Density-matrix bounds for singlet difluorocarbene (CF₂) as the C–F1 bond stretches, (8e, 6o)

The model geometry, chosen for the singlet, is C2v, with these bond lengths in Å: each C–F 1.29. Angle: F1–C–F2 105°. From there C–F1 is set to r = 1.1, 1.29, 1.5, 1.9, 2.2, 2.6 and 3.2 Å, the pieces moving rigidly. At each point H is the Coulomb Hamiltonian of 8 electrons in the 6 natural orbitals of a ¹A′ CASSCF/def2-SVP solution, with 8 inner orbitals (8 a′) kept full. This finite model is defined by its integrals in double precision, and its lower bounds say nothing about the continuum.

Orbitals at 1.29 Å (Cs labels; main atomic weights):
1 (a″): F2 2pπ
2 (a′): on C; C 2s 66%, C 2p 23%
3 (a″): F1 2pπ
4 (a′): σ(C–F1); F1 2p 70%, C 2p 24%
5 (a″): π*(C–F); C 2p 58%, F1 2p 7%, non-valence 31%
6 (a′): σ*(C–F1); C 2p 43%, F1 2p 17%, non-valence 17%

E(r) is H's lowest singlet eigenvalue, in millihartree (mEh) from −236.466 hartree. The correlation energy will mean its depth below the restricted Hartree–Fock solution of H that is reached from Φ, the closed-shell determinant of these orbitals with most weight in that state. How do the lower bounds hold up along this path, and do MP2 or coupled cluster fall below them?

Energy bounds are rounded outwards (lower ones down, upper ones up), and MP2, CCSD and CCSD(T) energies towards E. The bounds' gaps, and the percentages that follow, come from the printed numbers.

⟨H⟩ is linear in the one- and two-electron density matrices (the moments), so its minimum under conditions that every state obeys is a lower bound, here certified in interval arithmetic. The minimizing moments are called the optimum. With annihilators a, occupations n = a†a and their total N, ⟨B†B⟩ ≥ 0 for any linear combination B of monomials aa (D), a†a† (Q) or a†a (G). For aaa (T1) or a†aa (T2), the three-electron terms cancel in ⟨B†B + BB†⟩ ≥ 0. The moments are spin-invariant, and obey the sum rules ⟨X(N − 8)⟩ = ⟨XS_z⟩ = 0 for X = 1 or a†a.

Full CI gives the trial state Ψ (¹A′), which is numerically exact, so the gaps below are the lower bounds' own slack.
r | natural occupations | weight of Φ | correlation energy | E ≤
1.1 Å | 2.00 2.00 1.99 1.98 0.02 0.01 | 0.98 | 52.8 | −12.754
1.29 Å | 2.00 2.00 1.98 1.98 0.02 0.02 | 0.98 | 62.2 | −62.273
1.5 Å | 2.00 2.00 1.97 1.96 0.04 0.03 | 0.97 | 71.7 | −38.040
1.9 Å | 2.00 1.96 1.96 1.87 0.13 0.08 | 0.90 | 91.7 | 35.562
2.2 Å | 2.00 1.96 1.94 1.74 0.26 0.10 | 0.82 | 117 | 75.111
2.6 Å | 2.00 1.99 1.95 1.44 0.56 0.07 | 0.70 | 167 | 101.792
3.2 Å | 2.00 2.00 1.95 1.16 0.84 0.05 | 0.56 | 234 | 110.786

Lower bounds, with each gap as a share of the correlation energy:
r | DQ | DQG | DQG+T1 | DQG+T1+T2
1.1 Å | −127.6 (218%) | −13.691 (1.8%) | −13.288 (1.0%) | −12.799 (0.085%)
1.29 Å | −206.2 (231%) | −63.731 (2.3%) | −63.224 (1.5%) | −62.414 (0.23%)
1.5 Å | −202.9 (230%) | −40.42 (3.3%) | −39.592 (2.2%) | −38.214 (0.24%)
1.9 Å | −153.9 (207%) | 31.72 (4.2%) | 33.616 (2.1%) | 35.480 (0.089%)
2.2 Å | −157 (198%) | 71.64 (3.0%) | 73.504 (1.4%) | 75.044 (0.057%)
2.6 Å | −166 (160%) | 99.45 (1.4%) | 100.821 (0.58%) | 101.768 (0.014%)
3.2 Å | −184 (126%) | 108.811 (0.84%) | 110.343 (0.19%) | 110.779 (0.0030%)
mean seconds | 0.03 | 0.05 | 0.09 | 0.5

Next is the DQG optimum, uncertified. An eigenvalue is the least value of a condition's mean square over B with coefficients of norm 1 (– if above −10⁻⁵).
r | DQG gap | largest difference from Ψ's occupations | T1 eigenvalue | T2 eigenvalue | gap closed by T1
1.1 Å | 0.937 | 0.0010 | −0.00064 | −0.0010 | 43%
1.29 Å | 1.458 | 0.0017 | −0.0012 | −0.0019 | 35%
1.5 Å | 2.38 | 0.0034 | −0.0020 | −0.0033 | 35%
1.9 Å | 3.842 | 0.014 | −0.0091 | −0.014 | 49%
2.2 Å | 3.471 | 0.019 | −0.014 | −0.016 | 54%
2.6 Å | 2.342 | 0.019 | −0.017 | −0.020 | 59%
3.2 Å | 1.975 | 0.020 | −0.018 | −0.023 | 78%

At 1.29 Å, Ψ has the leading weights |222200⟩ 0.976, |221111⟩ 0.0099, |222002⟩ 0.0062 (digits are occupations of that point's natural orbitals, in order). The DQG optimum violates T2, for example on orbitals 3 [F1 2pπ], 4 [σ(C–F1)], 5 [π*(C–F)] and 6 [σ*(C–F1)]. Take B₁ = a†₅↓a₆↑a₃↑ and B₂ = a†₃↓a₄↑a₃↑ (braces are anticommutators).
rounded mean of | Ψ | DQG
{B₁†, B₁} = n₃↑(1−n₅↓)n₆↑ + (1−n₃↑)n₅↓(1−n₆↑) = n₅↓ − n₃↑n₅↓ + n₃↑n₆↑ − n₅↓n₆↑ | 0.01221 | 0.01218
{B₂†, B₂} = n₃↑(1−n₃↓)n₄↑ + (1−n₃↑)n₃↓(1−n₄↑) | 0.00373 | 0.00344
{B₁†, B₂} = [n₃↑ + (1−n₃↑)]a†₃↓a†₆↑a₅↓a₄↑ = a†₃↓a†₆↑a₅↓a₄↑ | 0.00664 | 0.00693
In the last column the cross term's size exceeds the Cauchy–Schwarz limit √(0.01218×0.00344) = 0.00647. For B = B₁ − 2B₂, ⟨B†B + BB†⟩ = 0.01218 + 4×0.00344 − 4×0.00693 = −0.00178, against 0.00057 in Ψ. Alone, this 2×2 block gives E ≥ −63.651, closing 5.5% of the gap.

That optimum also violates T1, for example on orbitals 2 [on C], 3 [F1 2pπ], 4 [σ(C–F1)], 5 [π*(C–F)] and 6 [σ*(C–F1)]. Take B₁ = a₃↑a₂↓a₂↑, B₂ = a₆↑a₅↑a₄↓ and B₃ = a₅↓a₅↑a₃↑, with {B₁†, B₂} = 0.
rounded mean of | Ψ | DQG
{B₁†, B₁} = n₂↑n₂↓n₃↑ + (1−n₂↑)(1−n₂↓)(1−n₃↑) = 1 − n₂↑ − n₂↓ − n₃↑ + n₂↑n₂↓ + n₂↑n₃↑ + n₂↓n₃↑ | 0.98780 | 0.98786
{B₂†, B₂} = n₄↓n₅↑n₆↑ + (1−n₄↓)(1−n₅↑)(1−n₆↑) | 0.00377 | 0.00404
{B₃†, B₃} = n₃↑n₅↑n₅↓ + (1−n₃↑)(1−n₅↑)(1−n₅↓) | 0.00104 | 0.00071
{B₁†, B₃} = [n₃↑ + (1−n₃↑)]a†₂↑a†₂↓a₅↓a₅↑ = a†₂↑a†₂↓a₅↓a₅↑ | −0.02458 | −0.02814
{B₂†, B₃} = [n₅↑ + (1−n₅↑)]a†₄↓a†₆↑a₅↓a₃↑ = a†₄↓a†₆↑a₅↓a₃↑ | −0.00084 | −0.00099
For B = B₁ + 6B₂ + 25B₃, the last column gives ⟨B†B + BB†⟩ = 0.98786 + 36×0.00404 + 625×0.00071 − 50×0.02814 − 300×0.00099 = −0.12695, against 0.29252 in Ψ. Alone, this 3×3 block gives E ≥ −63.725, closing 0.4% of the gap.

At 1.9 Å, where the DQG gap is largest in mEh, Ψ has the leading weights |222200⟩ 0.900, |222020⟩ 0.041, |221111⟩ 0.027. The DQG optimum violates T1, for example on orbitals 2 [on C], 3 [F1 2pπ], 4 [σ(C–F1)], 5 [σ*(C–F1)] and 6 [π*(C–F)]. Take B₁ = a₄↑a₃↑a₂↓, B₂ = a₆↑a₄↑a₂↓ and B₃ = a₆↑a₅↑a₂↓.
rounded mean of | Ψ | DQG
{B₁†, B₁} = n₂↓n₃↑n₄↑ + (1−n₂↓)(1−n₃↑)(1−n₄↑) = 1 − n₂↓ − n₃↑ − n₄↑ + n₂↓n₃↑ + n₂↓n₄↑ + n₃↑n₄↑ | 0.9098 | 0.9106
{B₂†, B₂} = n₂↓n₄↑n₆↑ + (1−n₂↓)(1−n₄↑)(1−n₆↑) | 0.0135 | 0.0163
{B₃†, B₃} = n₂↓n₅↑n₆↑ + (1−n₂↓)(1−n₅↑)(1−n₆↑) | 0.0097 | 0.0062
{B₁†, B₂} = −[n₂↓n₄↑ − (1−n₂↓)(1−n₄↑)]a†₃↑a₆↑ = (1 − n₂↓ − n₄↑)a†₃↑a₆↑ | 0.0143 | 0.0183
{B₁†, B₃} = [n₂↓ + (1−n₂↓)]a†₃↑a†₄↑a₆↑a₅↑ = a†₃↑a†₄↑a₆↑a₅↑ | 0.0717 | 0.0724
{B₂†, B₃} = [n₂↓n₆↑ − (1−n₂↓)(1−n₆↑)]a†₄↑a₅↑ = −(1 − n₂↓ − n₆↑)a†₄↑a₅↑ | 0.0074 | 0.0102
For B = B₁ + 4B₂ − 9B₃, the last column gives ⟨B†B + BB†⟩ = 0.9106 + 16×0.0163 + 81×0.0062 + 8×0.0183 − 18×0.0724 − 72×0.0102 = −0.2176, against 0.2025 in Ψ. Alone, this 3×3 block gives E ≥ 32.11, closing 10% of the gap.

That optimum also violates T2, for example on orbitals 2 [on C] and 4 [σ(C–F1)]. For B = a†₂↓a₄↑a₂↑, {B†, B} = n₂↑(1−n₂↓)n₄↑ + (1−n₂↑)n₂↓(1−n₄↑) = n₂↓ − n₂↑n₂↓ + n₂↑n₄↑ − n₂↓n₄↑ has the mean 0.0001 in Ψ, but −0.0016 in that optimum. Alone, this inequality gives E ≥ 31.86, closing 3.6% of the gap.

At 3.2 Å, Ψ has the leading weights |222200⟩ 0.564, |222020⟩ 0.408, |220202⟩ 0.015. The DQG optimum violates T2, for example on orbitals 3 [on C], 4 [σ(C–F1)] and 5 [σ*(C–F1)]. Take B₁ = a†₃↓a₄↓a₃↑ and B₂ = a†₃↓a₅↓a₃↑.
rounded mean of | Ψ | DQG
{B₁†, B₁} = n₃↑(1−n₃↓)n₄↓ + (1−n₃↑)n₃↓(1−n₄↓) = n₃↓ − n₃↑n₃↓ + n₃↑n₄↓ − n₃↓n₄↓ | 0.000 | 0.001
{B₂†, B₂} = n₃↑(1−n₃↓)n₅↓ + (1−n₃↑)n₃↓(1−n₅↓) | 0.000 | 0.000
{B₁†, B₂} = [n₃↑(1−n₃↓) − (1−n₃↑)n₃↓]a†₄↓a₅↓ = (n₃↑ − n₃↓)a†₄↓a₅↓ | 0.000 | 0.010
In the last column B₂ has a mean square of about zero, which by Cauchy–Schwarz leaves no room for such a cross term. For B = B₁ − B₂, ⟨B†B + BB†⟩ = 0.001 + 0.000 − 2×0.010 = −0.019, against 0.000 in Ψ. Alone, this 2×2 block, the better of two tried, gives E ≥ 110.209, closing 71% of the gap.

MP2, CCSD (iterated from the CISD amplitudes) and CCSD(T) are floating-point values for the same H, on the restricted Hartree–Fock solution that Φ relaxes to. A value below a lower bound is marked with the first rung that shows it. A ? means that the printed bounds do not decide. Unmarked values lie above E.
r | HOMO–LUMO gap (hartree) | MP2 | CCSD | CCSD(T)
1.1 Å | 1.13 | −5.0 | −12.36 | −12.662
1.29 Å | 1.12 | −53.3 | −61.48 | −62.112
1.5 Å | 1.09 | −27.7 | −36.37 | −37.78
1.9 Å | 0.57 | 66.9 | 44.3 | 38.8
2.2 Å | 0.47 | 121.4 | 84.8 | 79.6
2.6 Å | 0.33 | 171.6 | 103.06 | 101.59 < DQG+T1+T2
3.2 Å | 0.22 | 183.6 | 110.780 ? | 110.25 < DQG+T1
CCSD(T) is below this H's exact energy at 2.6 Å and 3.2 Å, at 3.2 Å by at least 110.779 − 110.25 = 0.529 mEh (0.23% of the correlation energy).

One point's lower bound and another's upper bound enclose E(3.2 Å) − E(1.29 Å), which the trial energies put at 173.059.
conditions | at least | at most | width over that
DQG | 108.811 − (−62.273) = 171.084 | 110.786 − (−63.731) = 174.517 | 2.0%
DQG+T1 | 110.343 − (−62.273) = 172.616 | 110.786 − (−63.224) = 174.01 | 0.81%
DQG+T1+T2 | 110.779 − (−62.273) = 173.052 | 110.786 − (−62.414) = 173.2 | 0.086%
DQG proves that 1.29 Å is the lowest of these points in this orbital space, whereas DQ cannot rule out 1.1 Å, 1.5 Å, 1.9 Å, 2.2 Å, 2.6 Å or 3.2 Å.